A two-dimensional exciton moving across a magnetic field

An electron and a hole with mass ratio m_h/m_e = 1 have pseudomomentum K = 20 across a field B = 10, which puts their guiding centres K/B = 2 apart. In units with reduced mass and Coulomb coupling 1, their relative motion has H = ½p² + 12.5(x − 2)² + 12.5y² − 1/r. Enclose E, the lowest level with odd parity under y → −y, in the 2D continuum.

Bounds, including intermediate ones, are rounded outwards (lower ones down, upper ones up). Gaps and percentages come from the printed numbers.

Expanded, H = H₀ − 1/r with H₀ = ½p² + 12.5r² − 50x + 50. Its normal modes have Ω = 5 along x; Ω = 5 along y, with one quantum of 5 for the odd parity. So its spectrum in the sector starts at E₀ = 10.

Dropping the harmonic terms leaves the Coulomb level n = 3/2, so E ≥ −2/9. Giving 0.095p² to the attraction puts its level n = 3/2 at −(2/9)/0.19. Then H₀ − 0.095p² starts at 10·√0.81 ≥ 9.0000. Together, E ≥ 7.8304. From above, the trial function r e^(−λr) with n, abs(m) = 3/2, 1 has ⟨H⟩ = 0.5λ² − (2/3)λ + 50 + 62.5/λ², and λ = 3.5 gives E ≤ 58.8938.

To prove E ≥ ε, show that H − ε has no negative eigenvalue. For a share t of the kinetic energy, write H − ε = [t(p² + λ²)/2 − 1/r] + W. The bracket is diagonal in the Sturmians, which are Coulomb functions with the common exponent λ and ⟨1/r⟩ = 1. Its entries are tλn − 1, with n = radial nodes + |m| + ½, so only the first few are negative. If W ≥ 0, then W ≥ WP(PWP)⁻¹PW for any projector P (Aronszajn), and with P on a few Sturmians that leaves a finite matrix. For one function φ, with w = ⟨s, Wφ⟩ on each Sturmian s, the determinant changes sign, so that one negative eigenvalue is lifted, if ⟨φ, Wφ⟩ + Σw²/(tλn − 1) < 0. Sturmians left out of a table have w = 0.

Take t = 0.12, λ = 4 and ε = 8.4. Then H₀ − 0.06p² starts at 10·√0.88 ≥ 9.3808. That is at least ε + tλ²/2 = 9.36, so W ≥ 0. For the single Sturmian φ with n, abs(m) = 3/2, 1,
  Wφ = [5.28/r + 33.6 + 12.5r² − 50x]φ.
The table has each operator's element between s and φ at λ = 1. By scaling, w is their sum with the weights 33.6/4 = 8.4, 12.5/4³ ≈ 0.19531 and −50/4² = −3.125, plus 5.28 for s = φ.
s (n, abs(m)) | overlap | r² | x | w | tλn − 1 | w²/(tλn − 1)
3/2, 1 | 3/2 | 15/2 | 0 | 19.34 | −0.28 | −1336
5/2, 1 | −√3/2 | −15√3/2 | 0 | −9.812 | 0.2 | 481.4
5/2, 2 | 0 | 0 | 5√3/4 | −6.766 | 0.2 | 228.9
7/2, 1 | 0 | 15√6/4 | 0 | 1.794 | 0.68 | 4.733
7/2, 2 | 0 | 0 | −√15/4 | 3.026 | 0.68 | 13.47
9/2, 1 | 0 | −3√10/4 | 0 | −0.4632 | 1.16 | 0.18
The last column and ⟨φ, Wφ⟩ = 19.34 add up to −590 < 0. That lifts the bracket's only negative entry, so E ≥ 8.4.

Now P takes all Sturmians with n ≤ N. The upper bound is Rayleigh–Ritz's in the same shells, with its own λ, and both are checked in interval arithmetic.
N | functions | λ | t | lower | upper | gap/binding | seconds, given λ
3/2 | 1 | 4 | 0.12 | 8.4 | 59 | 100 | 0.01
5/2 | 3 | 4 | 0.083 | 8.9 | 42 | 67 | 0.03
7/2 | 6 | 4 | 0.064 | 9.1 | 30 | 42 | 0.03
11/2 | 15 | 5 | 0.035 | 9.38 | 17.6 | 17 | 0.04
15/2 | 28 | 5 | 0.0305 | 9.46 | 12.7 | 6.5 | 0.05
21/2 | 55 | 6 | 0.0218 | 9.497 | 10.13 | 1.3 | 0.06
29/2 | 105 | 6 | 0.02151 | 9.5046 | 9.544 | 0.080 | 0.2
41/2 | 210 | 8 | 0.01337 | 9.505084 | 9.50531 | 4.6e-4 | 0.5
57/2 | 406 | 15 | 0.004211 | 9.505073 | 9.5051550 | 1.7e-4 | 2
73/2 | 666 | 12 | 0.0064 | 9.5051549402 | 9.5051549414 | 2.4e-9 | 2
λ and t are only roughly tuned in each row, so a row can do worse than an earlier bound. The binding energy obeys 0.4948450586 ≤ E₀ − E ≤ 0.4948450598, and relative gaps use its lower end. The earlier lower bounds fall short of the best upper one by 1970% (free atom), 338% (shared kinetic energy) and 223% (one-function projection).

Keeping only the lowest angular momenta, at N = 41/2 and the same λ, with t searched afresh:
max abs(m) | its weight in ψ at N = 73/2 (uncertified) | lower | upper
1 | 0.0245 | 8.1 | 58
2 | 0.0837 | 8.6 | 41
3 | 0.1448 | 8.9 | 28
4 | 0.1790 | 9.1 | 21
5 | 0.1767 | 9.25 | 16.2

The best Ritz function's moments (uncertified), with the first trial's in brackets, are ⟨1/r⟩ ≈ 0.496 (2.33), ⟨x²⟩ ≈ 4.06 (0.102), ⟨y²⟩ ≈ 0.299 (0.306) and ⟨x⟩ ≈ 1.99 (0).

Varying K/B, which leaves E₀ the same:
K/B | binding at least | at most
0.2 | 1.96043 | 1.96044
1.2 | 0.81142 | 0.81143
2 | 0.49484 | 0.49485
2.6 | 0.38215 | 0.38219

The sector's lowest level of H + gx is concave in g, and its slope is the mean ⟨x⟩. So the chords between lower bounds at ±g and E ≤ 9.5051549414 enclose that mean.
g | lower at g | lower at −g | mean ≥ | ≤
20 | 41.1885764735 | −38.3551768000 | 1.58 | 2.40
2 | 13.4049514333 | 5.4438445117 | 1.949 | 2.031
0.1 | 9.7039821814 | 9.3059239197 | 1.9882 | 1.9924
The exciton's velocity is dE/dK = 2.5·(2 − ⟨x⟩), so 0.019 ≤ dE/dK ≤ 0.030, against 5 without the field.